H₄³⁺ as a triangle with a tail, lowest π state: a lower bound from the local energy of a combination of Slater functions

An electron moves around these fixed nuclei, with positions (x, y, z) in bohr:
  1: charge 1 at (0.25, 0, 0)
  2: charge 1 at (−0.96, 0.7, 0)
  3: charge 1 at (−0.96, −0.7, 0)
  4: charge 1 at (1.68, 0, 0)
E is the lowest level that is odd in z. In atomic units, without the constant repulsion between the nuclei, H = −∇²/2 + V, where V is the sum over the nuclei of −(charge)/(distance from the nucleus). The lowest such state is χ = z times a positive function, as it has no nodes beyond those that its symmetry forces. Since ∇²χ = 0, ∇²(χf) = χΔf, where Δf = ∇²f + 2∇χ·∇f/χ.
A variational calculation with many Gaussians gives E ≈ −1.3148 (computed). The task is to prove a lower bound without a basis set.

Terms that are alike share a coefficient, and are written as sums:
  Σ is over all the nuclei
  Σ_A is over nucleus 1
  Σ_B is over nuclei 2 and 3
  Σ_C is over nucleus 4
  Σ_K is over the pairs (1, 2) and (1, 3), 1.4 apart
  Σ_L is over the pair (2, 3), 1.4 apart
  Σ_M is over the pair (1, 4), 1.4 apart
Inside a sum, a is the electron's distance from the first nucleus and b from the second. So |∇a| = 1 and Δa = 4/a, and c = ∇a·∇b is the cosine of the angle between the directions to the two nuclei. Also r² = x² + y² + z².

For a positive function P, which may have cusps but no kink across a surface, the local energy of φ = χP is
  W = Hφ/φ = V − ΔP/(2P).
For any state ψ of this symmetry, integration by parts gives ⟨ψ|H − W|ψ⟩ = ∫|∇ψ − ψ∇φ/φ|²/2 ≥ 0, so E ≥ inf W (Barta's inequality). If P is a linear combination of fixed functions, W ≥ a given bound is one linear constraint on the coefficients for each point, so the best bound comes from linear programs, and needs no integrals. Only a few constraints are active. Adding a multiple of f to P changes W at the rate ((V − W)f − Δf/2)/P. The sum of these rates, weighted by the active constraints' Lagrange multipliers, is the rate at which the best bound starts to change, so it gives the coefficient's sign. The exception is an f that outgrows P far away, as a negative coefficient would then make P negative. Limits are for ε → 0⁺. Where W diverges, the constraint is that its leading coefficient is not negative, and the rates are those of that coefficient. The rates use the printed coefficients. Multipliers and optimized values are only computed. The multipliers add up to 1, apart from those where W diverges, and negligible ones are left out. “Proved” means that P > 0 and W ≥ the bound were verified for all configurations by interval arithmetic on boxes, with 1/r as a coordinate far away, and with each pole bounded through its coefficient. Proved bounds are rounded down, and the gaps and their percentages come from the bounds and E as printed.

Far away, W tends to −k²/2 if P falls off as exp(−kr), so the bound can only approach E if k ≤ √(−2E) ≈ 1.62. Start with equal orbitals on all the nuclei, P = Σ(exp(−1.4a)). At a nucleus, W has a pole with coefficient 2.8/P minus the charge. For one nucleus of each kind:
  nucleus 1: P ≈ 1.418, coefficient 0.975
  nucleus 2: P ≈ 1.304, coefficient 1.147
  nucleus 4: P ≈ 1.179, coefficient 1.375
No pole is negative, and E ≥ −1.78 is proved, which leaves a gap of 0.47 to the computed E. W is lowest at (−0.5, 0, 0), 0.75 from nucleus 1, which is constraint (1).

Each new term comes from a scan of simple ones, with exponents and constants sized from the variational calculation. Every candidate in turn is added, with all the coefficients roughly optimized, and is set aside if that fails or makes them very large. One of the rest is picked by how close its bound comes to the computed E, with a penalty for a long formula. The other candidates shown are sampled afterwards, favouring those that gain, but leaving out any that beat it or nearly tie. Pairs of the candidates shown are tried too, though some may be skipped. A pair is kept only if it looks clearly better than those tried that include the term picked and have no tiny coefficient. The search also tries dropping a term that it added earlier. These tries are reported only when they are adopted.

Round 1. About 120 candidates are tried for a term βf, including these:
  f = Σ_M(a² exp(−1.4b)), Δf = Σ_M((10 − 5.6a²/b + 1.96a² − 5.6ac) exp(−1.4b)). It outgrows P far away, so β ≥ 0.
  f = exp(−1.4√(3 + r²)), Δf = (1.96r²/(3 + r²) + 1.4r²/((3 + r²)√(3 + r²)) − 7/√(3 + r²)) exp(−1.4√(3 + r²)).
  f = Σ_K((a² − b²) exp(−2a)), Δf = Σ_K((−16a + 8b²/a + 4a² − 4b² + 8bc) exp(−2a)).
  f = Σ_K((b − a) exp(−1.4b)), Δf = Σ_K((−4/a + 4/b − 8.4 + 5.6a/b − 1.96a + 1.96b + 2.8c) exp(−1.4b)).
  f = Σ_C(a exp(−1.4a)), Δf = Σ_C((4/a − 8.4 + 1.96a) exp(−1.4a)). It outgrows P far away, so β ≥ 0.
  f = Σ_L(ab exp(−0.7a − 0.7b)), Δf = Σ_L((4a/b + 4b/a − 1.4a(3 + c) − 1.4b(3 + c) + 2c + 0.98ab(1 + c)) exp(−0.7a − 0.7b)). It outgrows P far away, so β ≥ 0.
With all the coefficients optimized again:
  f | rate at (1) | best β | bound
  Σ_M(a² exp(−1.4b)) | −0.19 | no gain (meaning under about 1% of what is left to gain)
  exp(−1.4√(3 + r²)) | −0.045 | −1.8 | −1.69
  Σ_K((a² − b²) exp(−2a)) | 2.1 | 0.054 | −1.67
  Σ_K((b − a) exp(−1.4b)) | 1.5 | 0.30 | −1.47
  Σ_C(a exp(−1.4a)) | −0.19 | no gain
  Σ_L(ab exp(−0.7a − 0.7b)) | −0.74 | no gain
Keep Σ_K((b − a) exp(−1.4b)), so that P = Σ(exp(−1.4a)) + β Σ_K((b − a) exp(−1.4b)).
With β = 0.3, E ≥ −1.469 is proved, which leaves a gap of 0.15.
At the optimum, the active constraints are:
  (1) (0.3, 0, 1.3), 1.3 from nucleus 1: multiplier 0.81
  (2) (−1.3, 0, 0), 0.78 from nuclei 2 and 3: multiplier 0.19

Round 2. About 120 candidates are tried for a term γf, including these:
  f = Σ_A(exp(−1.4a)/(5 + a)), Δf = Σ_A((−5.6/(a(5 + a)) + 1.96/(5 + a) − 4/(a(5 + a)²) + 2.8/(5 + a)² + 2/(5 + a)³) exp(−1.4a)).
  f = Σ_M(b exp(−1.4a)), Δf = Σ_M((4/b − 5.6b/a + 1.96b − 2.8c) exp(−1.4a)). It outgrows P far away, so γ ≥ 0.
  f = Σ_M(b² exp(−1.4a)), Δf = Σ_M((10 − 5.6b²/a + 1.96b² − 5.6bc) exp(−1.4a)). It outgrows P far away, so γ ≥ 0.
  f = x exp(−1.4√(10 + r²))/(10 + r²), Δf = (−9.8x/((10 + r²)√(10 + r²)) − 14x/(10 + r²)² + 1.96r²x/(10 + r²)² + 7r²x/((10 + r²)²√(10 + r²)) + 8r²x/(10 + r²)³) exp(−1.4√(10 + r²)).
  f = Σ_C(exp(−1.4a)/(2 + a)), Δf = Σ_C((−5.6/(a(2 + a)) + 1.96/(2 + a) − 4/(a(2 + a)²) + 2.8/(2 + a)² + 2/(2 + a)³) exp(−1.4a)).
With all the coefficients optimized again:
  f | rates at (1), (2) | weighted sum | best γ | bound
  Σ_A(exp(−1.4a)/(5 + a)) | 0.020, −0.035 | 0.0096 | 0.36 | −1.466
  Σ_M(b exp(−1.4a)) | 0.19, −0.53 | 0.053 | no gain
  Σ_M(b² exp(−1.4a)) | −0.16, −1.4 | −0.40 | no gain
  x exp(−1.4√(10 + r²))/(10 + r²) | 0.00043, 0.00056 | 0.00045 | 18 | −1.464
  Σ_C(exp(−1.4a)/(2 + a)) | −0.024, −0.011 | −0.022 | −1.1 | −1.444
Keep Σ_C(exp(−1.4a)/(2 + a)), so that P = Σ(exp(−1.4a)) + β Σ_K((b − a) exp(−1.4b)) + γ Σ_C(exp(−1.4a)/(2 + a)).
With γ = −1.1 and β = 0.29, E ≥ −1.445 is proved, which leaves a gap of 0.13.
At the optimum, the active constraints are:
  (1) (0.2, 0, 1.4), 1.4 from nucleus 1: multiplier 0.76
  (2) (−1.3, 0, 0), 0.78 from nuclei 2 and 3: multiplier 0.2
  (3) (1.1, 0, 0), 0.58 from nucleus 4: multiplier 0.04

Round 3. About 120 candidates are tried for a term δf, including these:
  f = Σ_C(exp(−1.4a)/(5 + a)), Δf = Σ_C((−5.6/(a(5 + a)) + 1.96/(5 + a) − 4/(a(5 + a)²) + 2.8/(5 + a)² + 2/(5 + a)³) exp(−1.4a)).
  f = Σ_M((a − b) exp(−1.4a)), Δf = Σ_M((4/a − 4/b − 8.4 + 5.6b/a + 1.96a − 1.96b + 2.8c) exp(−1.4a)).
  f = x² exp(−1.4√(10 + r²))/(10 + r²), Δf = (2/(10 + r²) − 12.6x²/((10 + r²)√(10 + r²)) − 18x²/(10 + r²)² + 1.96r²x²/(10 + r²)² + 7r²x²/((10 + r²)²√(10 + r²)) + 8r²x²/(10 + r²)³) exp(−1.4√(10 + r²)).
  f = Σ_C(a² exp(−1.4a)), Δf = Σ_C((10 − 11.2a + 1.96a²) exp(−1.4a)). It outgrows P far away, so δ ≥ 0.
  f = Σ_A(a exp(−4a)), Δf = Σ_A((4/a − 24 + 16a) exp(−4a)).
  f = Σ_C(exp(−1.4a)), Δf = Σ_C((1.96 − 5.6/a) exp(−1.4a)).
With all the coefficients optimized again:
  f | rates at (1), (2), (3) | weighted sum | best δ | bound
  Σ_C(exp(−1.4a)/(5 + a)) | −0.0116, −0.00672, 0.208 | −0.0018 | −0.89 | −1.442
  Σ_M((a − b) exp(−1.4a)) | −0.080, 0.21, 1.7 | 0.049 | no gain
  x² exp(−1.4√(10 + r²))/(10 + r²) | −0.0018, −0.00079, −0.0011 | −0.0016 | −5.7 | −1.439
  Σ_C(a² exp(−1.4a)) | −0.16, −0.37, −1.9 | −0.27 | no gain
  Σ_A(a exp(−4a)) | −0.019, −0.016, 0.040 | −0.016 | −0.62 | −1.436
  Σ_C(exp(−1.4a)) | −0.068, −0.051, 0.94 | −0.024 | −0.10 | −1.442
Some of their pairs, including the one that looked best, as δf + ηg:
  f | g | best δ, η | bound
  Σ_A(a exp(−4a)) | Σ_C(exp(−1.4a)) | −0.54, −0.027 | −1.436
  x² exp(−1.4√(10 + r²))/(10 + r²) | Σ_A(a exp(−4a)) | −5.6, −0.59 | −1.434
  Σ_M((a − b) exp(−1.4a)) | Σ_C(exp(−1.4a)) | 0.20, −1.0 | −1.420
  Σ_M((a − b) exp(−1.4a)) | x² exp(−1.4√(10 + r²))/(10 + r²) | 0.012, −5.7 | −1.435
Keep Σ_M((a − b) exp(−1.4a)) and Σ_C(exp(−1.4a)), so that P = Σ(exp(−1.4a)) + β Σ_K((b − a) exp(−1.4b)) + γ Σ_C(exp(−1.4a)/(2 + a)) + δ Σ_M((a − b) exp(−1.4a)) + η Σ_C(exp(−1.4a)).
With η = −1, δ = 0.2, γ = 0.5 and β = 0.33, E ≥ −1.422 is proved, which leaves a gap of 0.11.
At the optimum, the active constraints are:
  (1) (−0.1, 0, 1.2), 1.3 from nucleus 1: multiplier 0.58
  (2) (−1.6, 0, 0), 0.95 from nuclei 2 and 3: multiplier 0.23
  (3) (1.3, 1.2, 0), 1.3 from nucleus 4: multiplier 0.19

Round 4. So far k = 1.4. Try other values in P = Σ(exp(−ka)) + β Σ_K((b − a) exp(−kb)) + γ Σ_C(exp(−ka)/(2 + a)) + δ Σ_M((a − b) exp(−ka)) + η Σ_C(exp(−ka)), optimizing the coefficients for each:
  k = 1.1: −1.849
  k = 1.2: −1.654
  k = 1.4: −1.420
  k = 1.5: −1.426
  k = 1.6: −1.467
So k stays at 1.4.

Round 5. About 120 candidates are tried for a term ζf, including these:
  f = Σ_K((b² − a²) exp(−2b)), Δf = Σ_K((8a²/b − 16b − 4a² + 8ac + 4b²) exp(−2b)).
  f = Σ_K(b² exp(−1.4a)), Δf = Σ_K((10 − 5.6b²/a + 1.96b² − 5.6bc) exp(−1.4a)). It outgrows P far away, so ζ ≥ 0.
  f = exp(−2√(3 + r²)), Δf = (4r²/(3 + r²) + 2r²/((3 + r²)√(3 + r²)) − 10/√(3 + r²)) exp(−2√(3 + r²)).
  f = Σ_C(a exp(−1.4a)). It outgrows P far away, so ζ ≥ 0.
With all the coefficients optimized again:
  f | rates at (1), (2), (3) | weighted sum | best ζ | bound
  Σ_K((b² − a²) exp(−2b)) | 0.62, −2.1, 0.012 | −0.12 | −0.033 | −1.419
  Σ_K(b² exp(−1.4a)) | −1.8, −1.4, 1.7 | −1.0 | no gain
  exp(−2√(3 + r²)) | 0.019, −0.011, 0.00061 | 0.0086 | 2.5 | −1.408
  Σ_C(a exp(−1.4a)) | −0.15, −0.11, 0.33 | −0.050 | no gain
Keep exp(−2√(3 + r²)), so that P = Σ(exp(−1.4a)) + β Σ_K((b − a) exp(−1.4b)) + γ Σ_C(exp(−1.4a)/(2 + a)) + δ Σ_M((a − b) exp(−1.4a)) + η Σ_C(exp(−1.4a)) + ζ exp(−2√(3 + r²)).
With ζ = 2, η = −1, δ = 0.2, γ = 0.6 and β = 0.3, E ≥ −1.411 is proved, which leaves a gap of 0.096.
At the optimum, the active constraints are:
  (1) (−0.4, 0, 0.7), 0.96 from nucleus 1: multiplier 0.42
  (2) (−1.4, 0, 0), 0.83 from nuclei 2 and 3: multiplier 0.35
  (3) (1.3, 1.3, 0), 1.4 from nucleus 4: multiplier 0.23

Round 6. The term Σ_C(exp(−1.4a)/(2 + a)) now adds little, as the others alone can reach −1.410.
Drop it, so that P = Σ(exp(−1.4a)) + β Σ_K((b − a) exp(−1.4b)) + δ Σ_M((a − b) exp(−1.4a)) + η Σ_C(exp(−1.4a)) + ζ exp(−2√(3 + r²)).
With ζ = 2, η = −0.8, δ = 0.2 and β = 0.3, E ≥ −1.414 is proved, which leaves a gap of 0.099.
At the optimum, the active constraints are:
  (1) (−0.4, 0, 0.8), 1.0 from nucleus 1: multiplier 0.51
  (2) (−1.4, 0, 0), 0.83 from nuclei 2 and 3: multiplier 0.38
  (3) (1.3, 0.9, 0), 0.98 from nucleus 4: multiplier 0.11

Round 7. About 120 candidates are tried for a term γf, including these:
  f = Σ_L(exp(−a − b)), Δf = Σ_L((−4/a − 4/b + 2 + 2c) exp(−a − b)).
  f = Σ_K(exp(−1.4b)/(2 + a)), Δf = Σ_K((−5.6/(b(2 + a)) + 1.96/(2 + a) − 4/(a(2 + a)²) + 2.8c/(2 + a)² + 2/(2 + a)³) exp(−1.4b)).
  f = Σ_L((a − b)² exp(−0.7a − 0.7b)), Δf = Σ_L((8(a − b)/a − 2.8(a − b)²/a − 8(a − b)/b − 2.8(a − b)²/b + 4(1 − c) + 0.98(1 + c)(a − b)²) exp(−0.7a − 0.7b)).
  f = Σ_B(exp(−1.4a)), Δf = Σ_B((1.96 − 5.6/a) exp(−1.4a)).
  f = z² exp(−1.4√(3 + r²))/(3 + r²), Δf = (6/(3 + r²) − 12.6z²/((3 + r²)√(3 + r²)) − 18z²/(3 + r²)² + 1.96r²z²/(3 + r²)² + 7r²z²/((3 + r²)²√(3 + r²)) + 8r²z²/(3 + r²)³) exp(−1.4√(3 + r²)).
  f = Σ_M(exp(−a − b)), Δf = Σ_M((−4/a − 4/b + 2 + 2c) exp(−a − b)).
With all the coefficients optimized again:
  f | rates at (1), (2), (3) | weighted sum | best γ | bound
  Σ_L(exp(−a − b)) | 0.049, 0.78, −0.030 | 0.32 | 0.36 | −1.367
  Σ_K(exp(−1.4b)/(2 + a)) | 0.021, 0.16, −0.059 | 0.065 | 1.0 | −1.381
  Σ_L((a − b)² exp(−0.7a − 0.7b)) | −0.41, −1.6, −0.033 | −0.82 | −0.11 | −1.376
  Σ_B(exp(−1.4a)) | −0.19, 0.52, −0.20 | 0.079 | 0.22 | −1.402
  z² exp(−1.4√(3 + r²))/(3 + r²) | −0.028, −0.047, −0.067 | −0.040 | −0.35 | −1.400
  Σ_M(exp(−a − b)) | −0.0435, −0.0321, 0.320 | 0.00082 | no gain
Keep Σ_L(exp(−a − b)), so that P = Σ(exp(−1.4a)) + β Σ_K((b − a) exp(−1.4b)) + δ Σ_M((a − b) exp(−1.4a)) + η Σ_C(exp(−1.4a)) + ζ exp(−2√(3 + r²)) + γ Σ_L(exp(−a − b)).
With γ = 0.4, ζ = 10, η = −0.5, δ = 0.17 and β = 0.31, E ≥ −1.368 is proved, which leaves a gap of 0.053.

In all, P = Σ(exp(−1.4a)) + 0.31 Σ_K((b − a) exp(−1.4b)) + 0.17 Σ_M((a − b) exp(−1.4a)) − 0.5 Σ_C(exp(−1.4a)) + 10 exp(−2√(3 + r²)) + 0.4 Σ_L(exp(−a − b))
gives E ≥ −1.368. The gap is 4.0% of the binding energy, −E.